Blume–Capel model on the NbO net, with J₁, J₂, J₃ and D

The infinite NbO net consists of the integer points (x, y, z) with one or two odd coordinates, with metric R² = x² + y² + z². Each site has a spin S = 0 or ±1, and H = Σ J SᵢSⱼ + Σ D Sᵢ², counting each pair once, with couplings labelled by symmetry class.

class | R² | example | pairs per site
1 | 1 | (1,0,0) to (1,1,0) | 2
2 | 2 | (1,0,0) to (0,1,0) | 4
3 | 3 | (1,1,0) to (0,0,1) | 4

Bound the ground-state energy per site, E₀, for (J₁, J₂, J₃, D) = (−3, 1, 1, 2), (−3, 1, 1, 5), (5, 3, 1, −1) and (3, 1, −2, 2).

With spatial averages Q = ⟨S²⟩ and C = ⟨SᵢSⱼ⟩, the energy per site is E = 2J₁C₁ + 4J₂C₂ + 4J₃C₃ + DQ. An inequality that holds in every state of a small cluster can be averaged over all the cluster's symmetry images. That makes it a linear constraint on these moments in any configuration, periodic or not. Below, a, b, c, … are the values on a cluster's sites, in order, and brackets give the classes of their pairs. Each step adds a constraint that the last optimum violates, and minimizes E again. The steps were picked from a wider search, with the final certificate known.

For (−3, 1, 1, 2), E = 2Q − 6C₁ + 4C₂ + 4C₃. Term by term, E ≥ −14 at the moments (Q, C₁, C₂, C₃) = (0, 1, −1, −1).
On the pair a (1,0,0), b (1,1,0) [in class 1], the integer N = a−b has ⟨N⟩ = 0 and ⟨N²⟩ = 2Q − 2C₁, so N(N−1) ≥ 0 gives L₁ = Q − C₁ ≥ 0. It was −1 at the last optimum; now linear programming gives E ≥ −12 at (1, 1, −1, −1).
On the right triangle a (1,0,0), b (0,1,0), c (1,1,0) [ac, bc in class 1; ab in 2], (2c−a−b)(2c−a−b−1) ≥ 0 gives L₂ = 3Q − 4C₁ + C₂ ≥ 0. It was −2; now E ≥ −9 at (1, 1/2, −1, −1).
On the sites of L₂, ab − ac − bc ≥ −1 in all 3³ states, so L₃ = 1 − 2C₁ + C₂ ≥ 0. It was −1; now E ≥ −22/3 at (1/3, 0, −1, −1).
On (1,1,0), (0,0,1) [in class 3], a² + b² + 2ab ≥ 0 in all 3² states, so L₄ = Q + C₃ ≥ 0. It was −2/3; now E ≥ −6 at (1, 0, −1, −1).
On (1,0,0), (1,1,0), (0,0,1) [ab in 1; ac in 2; bc in 3], ab + ac + bc ≥ −1 in all 3³ states, so L₅ = 1 + C₁ + C₂ + C₃ ≥ 0. It was −1; now E ≥ −16/3 at (1, 1/3, −1/3, −1).
The certificate is E + 16/3 = (10/3)L₃ + 2L₄ + (2/3)L₅ + (4/3)(1 + C₃), in which no term is negative. From above, a search of periodic cells suggests S = −1 where z ≡ 0 mod 2; otherwise S = +1 (6-site cell). Per cell SᵢSⱼ sums to 4 over 12, −8 over 24 and −24 over 24 pairs, which matches the optimum, so E₀ = −16/3.
Relative to the ordering energy (a uniformly random configuration’s energy minus this one’s), 4/3 + 16/3 = 20/3, the gap went 130%, 100%, 55%, 30%, 10%, 0, and dropping one constraint reopens it to 40% (L₃), 13% (L₄) or 10% (L₅). For general couplings the multipliers are (4J₂ − 2J₁)/3 on L₃, D on L₄, (2J₁ + 8J₂)/3 on L₅ and (12J₃ − 2J₁ − 8J₂ − 3D)/3 on (1 + C₃). Varying D alone, the proof holds for 0 ≤ D ≤ 10/3.

For (−3, 1, 1, 5), E = 5Q − 6C₁ + 4C₂ + 4C₃. With L₁ to L₅, E ≥ −23/7 at (3/7, 1/7, −5/7, −3/7).
On (1,0,0), (0,1,0), (0,0,1) [all pairs in class 2], a² + b² + c² + 2ab + 2ac + 2bc ≥ 0 in all 3³ states, so L₆ = Q + 2C₂ ≥ 0. It was −1; now E ≥ −19/7 at (4/7, 5/14, −2/7, −4/7).
On the sites of L₅, b² + c² − ab − ac + 2bc ≥ 0 in all 3³ states, so L₇ = 2Q − C₁ − C₂ + 2C₃ ≥ 0. It was −1/14; now E ≥ −8/3 at (2/3, 1/3, −1/3, −2/3).
The certificate is E + 8/3 = (8/3)L₃ + (8/3)L₄ + L₆ + (2/3)L₇. Take S = −1 at (0,0,1), (0,1,1); S = +1 at (1,0,0), (1,1,0); otherwise S = 0, with periods (2,0,0), (0,2,0), (0,0,2) (6-site cell). Per cell SᵢSⱼ sums to 4 over 12, −8 over 24 and −16 over 24 pairs, which matches the optimum, so E₀ = −8/3.
Relative to the ordering energy, 10/3 + 8/3 = 6, the gap went 10%, 0.79%, 0, and dropping one constraint reopens it to 31% (L₃), 2.6% (L₄), 10% (L₆) or 0.79% (L₇). As C₁ = 1/3 − (1/3)L₃ + (2/3)L₄ − (1/3)L₇, any configuration within ε of E₀ has 1/3 − (1/2)ε ≤ C₁ ≤ 1/3 + (1/4)ε.

For (5, 3, 1, −1), E = −Q + 10C₁ + 12C₂ + 4C₃. With L₁ to L₇, E ≥ −15 at (1, −1, −1/2, 1/2).
On the sites of L₂, ab + ac + bc ≥ −1 in all 3³ states, so L₈ = 1 + 2C₁ + C₂ ≥ 0. It was −3/2; now E ≥ −21/2 at (1, −1/4, −1/2, −1/4).
On the sites of L₆, ab + ac + bc ≥ −1 in all 3³ states, so L₉ = 1 + 3C₂ ≥ 0. It was −1/2; now E ≥ −29/3 at (1, −1/3, −1/3, −1/3).
On a (1,0,0), b (0,1,0), c (1,1,0), d (0,0,1), e (1,0,1), add these lines, whose means follow the arrows:
  ac + ae + bc + de → 4C₁
  ab + ad + bd + ce → 4C₂
  be + cd → 2C₃
Over 3⁵ states the least sum is −2, so L₁₀ = 1 + 2C₁ + 2C₂ + C₃ ≥ 0. It was −2/3; now E ≥ −7 at (1, −1/3, −1/3, 1/3).
The certificate is E + 7 = L₈ + L₉ + 4L₁₀ + (1 − Q). Take S = −1 at (1,0,0), (0,1,0), (0,1,1); otherwise S = +1, with periods (2,0,0), (0,2,0), (0,0,2) (6-site cell). Per cell SᵢSⱼ sums to −4 over 12, −8 over 24 and 8 over 24 pairs, which matches the optimum, so E₀ = −7.
Relative to the ordering energy, −2/3 + 7 = 19/3, the gap went 126%, 55%, 42%, 0, and dropping one constraint reopens it to 11% (L₈), 7.9% (L₉) or 42% (L₁₀). For general couplings the multipliers are J₁ − 4J₃ on L₈, (4J₂ − J₁ − 4J₃)/3 on L₉, 4J₃ on L₁₀ and −D on (1 − Q). Varying J₃ alone, the proof holds for 0 ≤ J₃ ≤ 5/4. Below 0 the structure is beaten by S = −1 where y + z ≡ 0 mod 2; otherwise S = +1 (3-site cell), with moments (1, −1/3, −1/3, 1). Above 5/4 it is beaten by S = −1 where z ≡ 0 mod 2; otherwise S = +1 (6-site cell), with moments (1, 1/3, −1/3, −1).

For (3, 1, −2, 2), E = 2Q + 6C₁ + 4C₂ − 8C₃. With L₁ to L₁₀, E ≥ −11 at (0, −1/2, 0, 1).
On the sites of L₄, (a−b)(a−b−1) ≥ 0 gives L₁₁ = Q − C₃ ≥ 0. It was −1; now E ≥ −28/3 at (1, −1/3, −1/3, 1).
The certificate is E + 28/3 = 3L₈ + (1/3)L₉ + 2L₁₁ + 6(1 − C₃). Take S = −1 where y + z ≡ 0 mod 2; otherwise S = +1 (3-site cell). Per cell SᵢSⱼ sums to −2 over 6, −4 over 12 and 12 over 12 pairs, which matches the optimum, so E₀ = −28/3.
Relative to the ordering energy, 4/3 + 28/3 = 32/3, the gap went 16%, 0, and dropping one constraint reopens it to 25% (L₈), 1.6% (L₉) or 16% (L₁₁). As C₁ = −1/3 + (1/2)L₈ − (1/6)L₉, any configuration within ε of E₀ has −1/3 − (1/2)ε ≤ C₁ ≤ −1/3 + (1/6)ε.

The searches whose results were kept took 0.1 s, with candidate clusters and inequalities already listed.